Closed-form bounds for a nine-site piece of the square lattice in the Hubbard model

The sites, with one orbital each, lie on a square grid:

     1   2   3   4
 5   6   7   8
     9

The 10 nearest-neighbour bonds are 1–2–3–4, 5–6–7–8, 1–6, 2–7, 3–8 and 6–9. The Hamiltonian is H = −t Σ hᵢⱼ + U Σ nᵢ↑nᵢ↓, where hᵢⱼ = Σσ (c†ᵢσ cⱼσ + h.c.) hops along a bond. Here t = 1 and U = 1, so energies are in units of t.

We bracket E₀, the lowest energy of this finite lattice model with nine electrons, from the bond graph and its spectrum. Working figures are rounded, while bounds come from interval arithmetic.

Bounds are rounded outwards (lower ones down, upper ones up), and working figures to the nearest. Gaps and percentages come from the printed bounds.

The graph is bipartite, with the five sites 1, 3, 5, 7 and 9 on one sublattice and four on the other, so by Lieb's theorem the ground state has spin 1/2. Its adjacency matrix A has one zero eigenvalue, and the others are ±x, where y = x² solves y⁴ − 10y³ + 24y² − 13y + 2 = 0. So x = 2.5887, 1.6180, 0.6180 and 0.5463. Dropping the repulsion gives E₀ ≥ −2Σx ≥ −10.743.

At half filling the repulsion equals 0.5Σ(nᵢ − 1)². Shared equally among each site's bonds, it leaves 10 dimers, whose lowest states are singlets at w/2 − √(w²/4 + 4), with w the mean of 1/degree over the two ends.

degrees | bonds | w | energy ≥
1 and 3 | 1 | 2/3 | −1.6943
1 and 4 | 2 | 5/8 | −1.7118
2 and 3 | 3 | 5/12 | −1.8025
2 and 4 | 1 | 3/8 | −1.8213
3 and 3 | 2 | 1/3 | −1.8403
3 and 4 | 1 | 7/24 | −1.8595

These add up to −17.8868, worse than dropping the repulsion. Give each site all of its repulsion and half of each hop. Its d neighbours act as one orbital with hopping √d/2, so that star's lowest energy is 0.25 − √(0.0625 + d). With three of degree 1, two of degree 2, three of degree 3 and one of degree 4, E₀ ≥ −3×0.7808 − 2×1.1862 − 3×1.5000 − 1.7656 = −10.9804, which is below −2Σx.

Langer and Mattis's bound splits H − 2.25 by spin, into two copies of Tσ + 0.25Σsᵢ(nᵢσ − ½), where Tσ is one spin's hopping and sᵢ = 2nᵢ,−σ − 1 = ±1 is conserved. With s the diagonal matrix of those signs, each is at least −½tr√(A² + 0.0625 − 0.25(As + sA)). Changing sign on one sublattice reverses only the last term, so by concavity it can be dropped:
E₀ ≥ 2.25 − tr√(A² + 0.0625) ≈ 2.25 − 2(2.6007 + 1.6372 + 0.6667 + 0.6008) − 0.25 = −9.0108, and the certified bound is E₀ ≥ −9.011.

For upper bounds, let the two spins fill the negative levels of −A with opposite staggered potentials ±Δ. At Δ = 0.1, with ω = √(x² + Δ²), each eigenvalue ±x contributes −x²/ω to the hopping energy and Δ/ω to the total staggered moment.

x | eigenvalues | ω | x²/ω | Δ/ω
2.5887 | 2 | 2.591 | 2.586 | 0.039
1.6180 | 2 | 1.621 | 1.615 | 0.062
0.6180 | 2 | 0.626 | 0.610 | 0.160
0.5463 | 2 | 0.555 | 0.538 | 0.180
0.0000 | 1 | 0.100 | 0.000 | 1.000

The hopping energy is −10.698, and the moment per site is m = 0.2091. Each site's double occupancy is (1 − mᵢ²)/4, and uneven moments only lower the total, so this spin-density wave's repulsion is at most 2.25(1 − m²) ≈ 2.152, and E₀ ≤ −8.546. A self-consistent unrestricted determinant reaches −8.637, with |n↑ − n↓| = 0.58 (5, 9), 0.09 (6), 0.07 (2, 4), 0.03 (1, 7) and 0.02 (3, 8) on the sites in brackets.

A product of singlets puts the two-electron ground state on 1–2, 3–4, 6–9 and 7–8 (0.5 − √4.25 = −1.5616 each), and leaves one electron on site 5. The other six bonds average to zero, so E₀ ≤ −6.246.

With the unrestricted determinant, −9.011 ≤ E₀ ≤ −8.637, a gap of 4.3% of that state's binding energy from separate sites. The ground state is also a trial state at any other U′, with energy E₀ + (U′ − 1)D, where D = Σ⟨nᵢ↑nᵢ↓⟩. Langer and Mattis's bound is −10.743 at U′ = 0 and −7.214 at U′ = 2.5, so (−7.214 + 8.637)/1.5 ≤ D ≤ (−8.637 + 10.743)/1. The mean double occupancy D/9 therefore lies between 0.105 and 0.234.